The one-dimensional soft-Coulomb model of H₄⁺

Three electrons on a continuous line repel by w(r) = 1/√(r² + 1), in atomic units. Fixed nuclei of charges 1, 1, 1 and 1 at x = −3, −1, 1 and 3 attract each with v(x) = −1/√((x + 3)² + 1) − 1/√((x + 1)² + 1) − 1/√((x − 1)² + 1) − 1/√((x − 3)² + 1). E is the lowest quartet, and E′ the second quartet. Nuclear repulsion is not included.

Bounds, including those on v and orbital energies, are rounded outwards (lower ones down, upper ones up). Gaps come from the printed numbers.

Cutting the line at ±15 with Neumann conditions can only lower E, and v ≥ −0.273 outside. With one, two or three electrons out there, their repulsion dropped and the rest bounded as below, the energy is at least −3.356 − 0.273 = −3.629, −1.979 − 2 × 0.273 = −2.525 or −3 × 0.273 = −0.819. So a lower bound for |x| < 15 holds on the whole line, up to −3.629.

At the nuclei, v(1) = −1/√17 − 1/√5 − 1 − 1/√5 = −2.137 and v(3) = −1/√37 − 1/√17 − 1/√5 − 1 = −1.854. Inside the cuts, orbitals 1 to 6 have energies of at least −1.979, −1.710, −1.409, −1.101, −0.792, −0.609. Dropping w gives E ≥ −1.979 − 1.710 − 1.409 = −5.098.

A preliminary trial state gives E ≤ −4.11. Bazley's inequality w ≥ P[P(w + c)⁻¹P]⁻¹P − c holds for any projection P and shift c > 0. If P keeps the orbital products with energy under the cutoff −4.11 + 3c, all others stay at or above −4.11, and a finite matrix gives the bound. Projected singly, the pairs in the orbitals (1,2,3), even or odd under exchange, would trade means for harmonic means:
pair | number | ⟨w⟩ | 1/⟨1/(w + 0.05)⟩ − 0.05
(1,2) odd | 1 | 0.500 − 0.140 ≈ 0.360 | 0.317
(1,3) odd | 1 | 0.440 − 0.069 ≈ 0.371 | 0.327
(2,3) odd | 1 | 0.444 − 0.126 ≈ 0.318 | 0.249
First order is about −5.098 + 0.360 + 0.371 + 0.318 ≈ −4.049. The cutoff −3.96 keeps eleven quartets and gives −4.142. The best trial state's main configurations in the first eight orbitals have these uncertified weights.
orbitals | energy | in that matrix's lowest state | in the best trial state
(1,2,3) | −1.979 − 1.710 − 1.409 = −5.098 | 0.9136 | 0.8976
(1,3,4) | −1.979 − 1.409 − 1.101 = −4.489 | 0.0561 | 0.0670
(1,2,5) | −1.979 − 1.710 − 0.792 = −4.481 | 0.0302 | 0.0330
(3,4,5) | −1.409 − 1.101 − 0.792 = −3.302 | left out | 0.0008
(2,4,6) | −1.710 − 1.101 − 0.609 = −3.420 | left out | 0.0002
all others | – | 0.0001 | 0.0014

Rayleigh–Ritz with walls at ±15 gives upper bounds, and gaps are relative to w's effect, 0.980.
c | cutoff | Neumann states | lower | upper | gap | time
0.05 | −3.96 | 11 | −4.142 | −4.114 | 2.9% | 50 ms
0.2 | −3.51 | 28 | −4.125 | −4.114 | 1.1% | 50 ms
0.5 | −2.61 | 108 | −4.1200 | −4.1176 | 0.24% | 70 ms
1 | −1.11 | 475 | −4.11876 | −4.11827 | 0.050% | 0.17 s
1.5 | 0.39 | 1168 | −4.11853 | −4.11837 | 0.016% | 0.87 s
So −4.11853 ≤ E ≤ −4.11837. The trial state has ⟨Σw⟩ ≈ 0.912 and largest natural occupations 0.999, 0.997, 0.996, 0.004, with 0.83, 0.67, 0.67 and 0.83 electrons nearest to x = −3, −1, 1 and 3.

The same method encloses the other state.
state | bound without w (inside the cuts) | main orbitals and weight | lower | upper | minus E
second quartet | −4.790 | (1,2,4), 83% | −3.81710 | −3.81694 | [0.30127, 0.30159]

Moving the four nuclei gives:
spacings | nuclear repulsion | that plus E | E′ − E
1, 1, 1 | 3w(1) + 2w(2) + w(3) = 3.3320 | [−1.4049, −1.4034] | [0.27051, 0.27304]
1.5, 1.5, 1.5 | 3w(1.5) + 2w(3) + w(4.5) = 2.5135 | [−1.90888, −1.90801] | [0.31243, 0.31391]
2, 2, 2 | 3w(2) + 2w(4) + w(6) = 1.991111 | [−2.12742, −2.12725] | [0.30127, 0.30159]
2.5, 2.5, 2.5 | 3w(2.5) + 2w(5) + w(7.5) = 1.6386 | [−2.20043, −2.20016] | [0.25042, 0.25145]
3.5, 3.5, 3.5 | 3w(3.5) + 2w(7) + w(10.5) = 1.2018 | [−2.17947, −2.17927] | [0.13918, 0.13965]
So along this path the total has a local minimum between (2, 2, 2) and (3.5, 3.5, 3.5).